Exactly solvable pieces for the SU(6) Heisenberg model on the tetragonal lattice, J = (1/3, 1)

SU(6) spins, each with six colours, sit on the infinite tetragonal lattice (square layers in a simple stack). Its 3D cell has one site (A), and A(1,0,0) is A shifted by (1,0,0) cells. Each cell's three bonds form two symmetry classes:
class 1, J₁ = 1/3: A–A(1,0,0), A–A(0,1,0) (in a layer, making sheets)
class 2, J₂ = 1: A–A(0,0,1) (between layers, making chains)
H = Σ J Pᵢⱼ counts each bond once, and Pᵢⱼ swaps two sites' colours. Bound the ground-state energy per site, e.

Decimal bounds are rounded outwards (lower ones down, upper ones up). Gaps and percentages come from the printed numbers.

Let pₖ be the mean of ⟨P⟩ over class k. The classes have 2 and 1 bonds per site, so e = (2/3)p₁ + p₂. An operator inequality on a small piece, averaged over its symmetry copies, constrains p₁ and p₂ in any state. Minimizing e under such constraints gives a lower bound. A piece's sites are numbered as listed. The sum C of all swaps within a set equals Σ (column − row) over the boxes of its Young diagram, which has at most six rows, and subsets' diagrams combine by the Littlewood–Richardson rule. Diagrams are given by row lengths, in the order of the C terms.

Single bonds allow −1 ≤ p₁, p₂ ≤ 1, so e ≥ −5/3, with the optimum p = (−1, −1).

Stars.
(a) On the six-arm star {A, A(1,0,0), A(−1,0,0), A(0,1,0), A(0,−1,0), A(0,0,1), A(0,0,−1)}, P₁₂+P₁₃+P₁₄+P₁₅+P₁₆+P₁₇ = C(1…7) − C(2…7) has minimum −5, at [2,1⁵] [2,1⁴] (C = −14, −9), and next −4, for example at [2,2,1³] [2,2,1,1] (C = −9, −5). Its bonds 1–2, 1–3, 1–4, 1–5 (class 1) and 1–6, 1–7 (class 2) give 4p₁ + 2p₂ ≥ −5, which the last optimum's −6 violates.
By p₂ ≥ −1 and (a), e = (2/3)p₂ + (1/6)(4p₁ + 2p₂) ≥ −2/3 − 5/6 = −3/2, now at p = (−3/4, −1).

Complete multipartite pieces gain nothing, as p = (−3/4, −1) still satisfies both inequalities kept for these pieces: 4p₁ ≥ −4, from equal weights on the square {A, A(1,1,0), A(1,0,0), A(0,1,0)} (opposite corners first); and 2p₁ + 2p₂ ≥ −4, from equal weights on the square {A, A(1,0,1), A(1,0,0), A(0,0,1)} (opposite corners first).

Trial states give upper bounds.
A group of n sites, antisymmetrized in n colours, has P = −1 inside. Between groups of n and m sites with s colours in common, ⟨P⟩ = s/(nm).
Colour {A, A(0,0,−1), A(0,0,−2), A(0,0,−3), A(0,0,−4)} with 1,2,3,4,5 and {A(0,0,1), A(0,0,2), A(0,0,3), A(0,0,4), A(0,0,5)} with 1,2,3,4,6, and repeat by (2,−1,−1), (1,0,2) and (0,2,0). Then p₁ = (14 × 4/25 + 6 × 1/5)/20 = 43/250 and p₂ = (8 × (−1) + 2 × 4/25)/10 = −96/125, so e ≤ −49/75 < −0.6533.
Colour {A, A(1,0,0), A(0,0,1), A(0,0,−1), A(1,0,1), A(1,0,−1)} with 1,2,3,4,5,6, and repeat by (2,0,−1), (1,1,1) and (1,−1,1). Then p₁ = (3 × (−1) + 9 × 1/6)/12 = −1/8 and p₂ = (4 × (−1) + 2 × 1/6)/6 = −11/18, so e ≤ −25/36 < −0.6944.
Random colours have e = 5/18, and the second state gains 35/36 on that.

Each row keeps the pieces above it, except in the last column. Gaps run from the exact fractions above to the −25/36 of the second state, relative to that gain.
pieces added | inequalities kept for these pieces (the strongest for each left side) | e ≥ | gap | e ≥ from these and single bonds
single bonds | 4 | −1.6667 | 100% | −1.6667
stars | 6 | −1.5000 | 83% | −1.5000
complete multipartite pieces | 2 | −1.5000 | 83% | −1.6667
Of the inequalities kept in all rows together, five aren't printed above, as no bound in the table needs them.

So −1.5000 ≤ e ≤ −0.6944. The second state leaves slack 7/18 in p₂ ≥ −1 and 59/18 in (a). Multiplied by 2/3 and 1/6, that is 32% and 68% of the gap of 29/36. With e ≤ −25/36, single bonds and the lettered inequalities force p₁ ≤ 0.459; p₂ ≤ −0.027. Separable pairs have p₂ ≥ 0, so there are entangled bonds in class 2.

Varying J₁ alone needs no new inequality. The bound is then a broken line:
J₁ | optimal p | e ≥
0 to 1 | (−3/4, −1) | −1 − (3/2)J₁
1 to 2 | (−1, −1/2) | −1/2 − 2J₁